Relaxation rate of a birth–death process with pairwise autocatalysis

A count n = 0, 1, 2, … rises by one at rate b(n) = 12 + 0.5n + 0.2n(n − 1) (inflow + division + pairwise autocatalysis) and falls by one at rate d(n) = 0.5n(n − 1) + 8 min(n, 2) (pairwise competition + service). Bound the generator's gap Δ, with no cut-off on n.

Bounds are rounded outwards (lower ones down, upper ones up), and the constant B in Hardy's inequality is rounded up. Percentages come from the printed bounds.

For any observable f, the differences f(n+1) − f(n) decay under a tridiagonal matrix whose row n is −d(n), a(n) = b(n) + d(n+1), −b(n+1). Constants drop out, so its lowest level is Δ. A positive trial vector with successive ratios v(n) gives Chen's Barta-type bound Δ ≥ inf κ(n), κ = a(n) − d(n)/v(n−1) − b(n+1)v(n).
With v = 1, κ = 0.6n − 0.5 for n ≥ 2, and runs 7.5, 8.1, 0.7, 1.3, 1.9, 2.5, …. Its least value is at n = 2, so Δ ≥ 7/10.
With v = 11/10, κ = (28n² + 533n − 325)/1100 for n ≥ 2, and runs 6.25, 7.49, 0.775, 1.39, 2.05, 152/55, …. Its least value is at n = 2, so Δ ≥ 0.775.

From π(n+1)/π(n) = b(n)/d(n+1), the equilibrium π runs 0.1767, 0.2651, 0.1949, 0.1375, 0.0919, 0.0579, 0.0346, 0.0196, 0.0107, 0.0056, 0.0028, …, with median 2. Hardy's inequality gives Δ ≥ 1/(4B), where B is the largest product of a tail's probability and the resistance Σ1/(πb) between it and the median. From the unrounded π, the largest on each side are 0.177 × 0.773 for n ≤ 0 and 0.134 × 1.54 for n ≥ 5. So Δ ≥ 1/(4 × 0.207) ≥ 1.20.

To force κ ≥ x, take p(n) = b(n+1)v(n) from the pivots p(n) = a(n) − x − b(n)d(n)/p(n−1):
n | b | d | a | p at x = 3.34, rounded down | at 3.35, up
0 | 12 | 0 | 20 | 16.66 | 16.65
1 | 12.5 | 8 | 29.5 | 20.157 | 20.144
2 | 13.4 | 17 | 32.4 | 17.758 | 17.742
3 | 14.7 | 19 | 36.7 | 17.631 | 17.608
4 | 16.4 | 22 | 42.4 | 18.596 | 18.56
5 | 18.5 | 26 | 49.5 | 20.294 | 20.235
6 | 21 | 31 | 58 | 22.581 | 22.479
7 | 23.9 | 37 | 67.9 | 25.398 | 25.212
8 | 27.2 | 44 | 79.2 | 28.738 | 28.381
9 | 30.9 | 52 | 91.9 | 32.647 | 31.935
10 | 35 | 61 | 106 | 37.263 | 35.796
11 | 39.5 | 71 | 121.5 | 42.897 | 39.804
12 | 44.4 | 82 | 138.4 | 50.186 | 43.582
13 | 49.7 | 94 | 156.7 | – | 46.155
14 | 55.4 | 107 | 176.4 | – | 44.618
15 | 61.5 | 121 | 197.5 | – | 27.368
16 | 68 | 136 | 220 | – | −121.26
As p(12) ≥ b(13), continue with v = 1. Then κ(13 + j) − 3.34 ≥ 0.6j + 3.96 ≥ 0, so Δ ≥ 3.34. The pivot −121.26 shows that a finite block has a level at or below 3.35, so Δ ≤ 3.35.

The same two tests, with x optimized:
pivots kept | tail v | Δ ≥ | Δ ≤ | width over the best upper bound | seconds
3 | 11/10 | 1.38 | 9.73 | 249% | 0.03
6 | 51/50 | 3.15 | 4.77 | 48% | 0.03
9 | 1 | 3.279 | 3.65 | 11% | 0.03
13 | 1 | 3.3412 | 3.375 | 1.0% | 0.03
16 | 1 | 3.34640 | 3.3505 | 0.12% | 0.03
19 | 1 | 3.34695 | 3.34737 | 0.013% | 0.03
22 | 1 | 3.34700 | 3.34705 | 0.0015% | 0.02

So 3.34700 ≤ Δ ≤ 3.34705, a width of 0.0015% of the upper bound. Hardy reaches 36% of that bound, and v = 11/10 reaches 23%. The test function n has ⟨b⟩/Var n ≈ 14.52/4.073, about 1.07 times that bound (uncertified).